Quantum Max Cut on a graph with 7 vertices and 9 edges

On 7 qubits, hᵢⱼ = (1 − SWAPᵢⱼ)/2 projects on a singlet. Bound the top eigenvalue λ of Σ hᵢⱼ over the 9 edges 1–2, 1–4, 2–3, 2–7, 3–4, 4–5, 4–6, 5–6, 6–7.

Bounds are rounded outwards (lower ones down, upper ones up). Percentages come from the printed bounds, and the share of λ that the matching achieves is rounded down.

Any state's score bounds λ from below. A maximum cut, {1,3,5,7} | {2,4,6}, misses 4–6, and scores 8/2 as a product state. Singlets on the matching 1–4, 2–7, 5–6 leave 1/4 on the other edges, and score 3 + 6/4 = 4.5.

From above, a star of d edges has Σh ≤ (d+1)/2, so the positive parts of 2⟨h⟩ − 1 form a fractional matching. Its dual, yᵢ + yⱼ ≥ 1 with y = 1 on {2,4,6} (0 elsewhere), gives λ ≤ (9 + 3)/2 = 6.

Squares of Hermitian operators are nonnegative, and expand by h² = h and {hᵢⱼ, hᵢₖ} = (hᵢⱼ + hᵢₖ − hⱼₖ)/2.
  (2 − (h₁₂ + h₂₃ + h₂₇))² = 4 − 2(h₁₂ + h₂₃ + h₂₇) − 0.5(h₁₃ + h₁₇ + h₃₇), weight 127
  (6 − 3(h₁₄ + h₃₄) − 2h₄₅ − h₄₆)² = 36 − 18(h₁₄ + h₃₄) − 13h₄₅ − 7h₄₆ − 4.5h₁₃ − 3(h₁₅ + h₃₅) − 1.5(h₁₆ + h₃₆) − h₅₆, weight 14
  (4 − h₄₆ − 2h₅₆ − 3h₆₇)² = 16 − 4.5h₄₆ − 8h₅₆ − 10.5h₆₇ − h₄₅ − 1.5h₄₇ − 3h₅₇, weight 24
  (3 − 2(h₄₅ + h₄₆ + h₅₆))² = 9 − 6(h₄₅ + h₄₆ + h₅₆), weight 8
The weighted sum is ≥ 0, with constant 127×4 + 14×36 + 24×16 + 8×9 = 1468. Dropping non-edges, each coefficient of −h should reach 254:
  1–2, 2–3: 127×2 = 254
  1–4, 3–4: 14×18 = 252, short by 2 each
  2–7: 127×2 = 254
  4–5: 14×13 + 24×1 + 8×6 = 254
  4–6: 14×7 + 24×4.5 + 8×6 = 254
  5–6: 14×1 + 24×8 + 8×6 = 254
  6–7: 24×10.5 = 252, short by 2
Since h ≤ 1, λ ≤ (1468 + 6)/254 < 5.8032.

Diagonalization certifies 5.46263 ≤ λ ≤ 5.46264. Measured from the lower end, the stars are 9.8% off and these squares 6.2%. At level k of a hierarchy, a semidefinite program finds the best sum of squares of degree-k polynomials in Paulis or swaps:
  Pauli level 1 (16 moments): λ ≤ 7.5387, 38% off
  swap level 1 (81 moments, 0.2 s): λ ≤ 5.5263, 1.2% off
  Pauli level 2 (81 moments): λ ≤ 5.4661, 0.064% off
  swap level 2 (141 moments, 0.8 s): λ ≤ 5.46264, <0.001% off

Uncertified ⟨h⟩ at swap level 1 (in brackets, the top eigenstate), for one edge of each symmetry class: 0.69 (0.69) on 1–2, 0.69 (0.71) on 1–4, 0.55 (0.52) on 2–7, 0.52 (0.50) on 4–5, 0.23 (0.17) on 4–6, 0.67 (0.71) on 5–6, 0.78 (0.77) on 6–7.

Total spin 7/2 scores 0. For each lower total spin S, the top eigenvalue, and its bound from swap level 1 with ⟨hS²⟩ = S(S+1)⟨h⟩ imposed:
  S = 5/2, irrep [6,1], dimension 7 − 1 = 6: x/2 ≈ 2.671, where x³ − 10x² + 29x − 22 = 0; bound 2.672
  S = 3/2, irrep [5,2], dimension 21 − 7 = 14: 4.539; bound 4.572
  S = 1/2, irrep [4,3], dimension 35 − 21 = 14: 5.463; bound 5.509
Only S = 1/2 has a bound reaching λ.

By the printed squares alone, the matching achieves 4.5/5.8032 ≥ 77.5% of λ.